First stop band of a dielectric stack of three layers

An infinite stack of period 1 has thicknesses d = 0.6, 0.1 and 0.3 and permittivities ε = 12, 9 and 5. Let ν be the period over the vacuum wavelength, and λ = (2πν)². At normal incidence −(p u′)′ = λ w u, with p = 1 and w = ε. Bound the edges ν₁ and ν₂ of the first gap.

Bounds are rounded outwards (lower ones down, upper ones up). Percentages come from the printed numbers, and those after “at least” are rounded down.

The edges are the two lowest antiperiodic eigenvalues λⱼ = 1/xⱼ, and by Hadamard's theorem the period's transfer matrix has (2 + tr T)/4 = Π(1 − λxⱼ). A layer with r = d/p, m = wd and φ² = λrm multiplies (u, pu′) by [[cos φ, r sin φ/φ], [−λm sin φ/φ, cos φ]]. The running product T is a power series with exact rational coefficients, shown here cut short and rounded:

through layer | r | m | T₁₁ | T₁₂ | T₂₁ | T₂₂
1 | 0.6 | 7.2 | 1 − 2.16λ + 0.7776λ² | 0.6 − 0.432λ | −7.2λ + 5.184λ² | 1 − 2.16λ + 0.7776λ²
2 | 0.1 | 0.9 | 1 − 2.925λ + 1.4043λ² | 0.7 − 0.6765λ | −8.1λ + 7.4655λ² | 1 − 2.745λ + 1.2720λ²
3 | 0.3 | 1.5 | 1 − 5.58λ + 4.4928λ² | 1 − 1.68λ | −9.6λ + 13.788λ² | 1 − 4.02λ + 2.9916λ²

The full, unrounded product has
(2 + tr T)/4 ≈ 1 − 2.4 λ + 1.871100 λ² − 0.5803920 λ³ + 0.09633797 λ⁴ − 0.009948623 λ⁵ + …

The xⱼ are the Green's operator's eigenvalues, all positive, and Newton's identities give its traces sₙ = Σ xⱼⁿ:
s₁ = Σr Σm/4 = 1×9.6/4 = 2.4
s₂ ≈ 2.4 s₁ − 1.871100 × 2 ≈ 2.017800
s₃ ≈ 2.4 s₂ − 1.871100 s₁ + 0.5803920 × 3 ≈ 2.093256
s₄ ≈ 2.4 s₃ − 1.871100 s₂ + 0.5803920 s₁ − 0.09633797 × 4 ≈ 2.255898
s₅ ≈ 2.4 s₄ − 1.871100 s₃ + 0.5803920 s₂ − 0.09633797 s₁ + 0.009948623 × 5 ≈ 2.487111

Since x₁ ≤ s₁, ν₁ ≥ 0.102 (Lyapunov, Krein). The ratio sₙ/sₙ₋₁ bounds x₁ from below, being a weighted mean of the xⱼ. Likewise the roots of (s₃ − xs₂)(s₅ − xs₄) = (s₄ − xs₃)² are Ritz values, and bound x₁ and x₂ from below. From these s₂ to s₅, x² − 1.74070x + 0.687799 ≈ 0, so x₁ ≥ 1.1343 and x₂ ≥ 0.606. Each leaves less of s₅ for the other: x₁⁵ + x₂⁵ ≤ s₅, with x₂ ≤ x₁, gives x₁ ≤ 1.1919 and x₂ ≤ 0.906. The exact traces confirm all four. Without rounding, in terms of ν = 1/(2π√x), and ending at other traces, against a true gap of about 0.031598 (uncertified, from the roots of 2 + tr T):

last trace | ν₁ | ν₂ | share of the gap proved
1 | ≥ 0.102 | ≥ 0.145 | none
2 | [0.133, 0.174] | ≥ 0.158 | none
3 | [0.140, 0.157] | ≥ 0.159 | 6.33%
4 | [0.1437, 0.1528] | [0.161, 0.393] | 26.0%
5 | [0.1457, 0.1495] | [0.167, 0.205] | 55.4%
6 | [0.14703, 0.14757] | [0.1754, 0.1819] | 88.1%
7 | [0.147231, 0.147281] | [0.17832, 0.17924] | 98.2%
8 | [0.1472498, 0.1472544] | [0.17877, 0.17891] | 99.7%
9 | [0.1472515, 0.1472520] | [0.178840, 0.178857] | 99.97%

Nine traces take 14 ms and forbid 0.1472520 < ν < 0.178840, a band 19% as wide as its central frequency. By their upper bounds, the two edges supply at least 48% and 32% of s₁, and 76% and 23% of s₃. The travel time is Σ√(rm) ≈ 2.08 + 0.300 + 0.671, so Bragg's condition gives ν ≈ 0.164, inside the gap.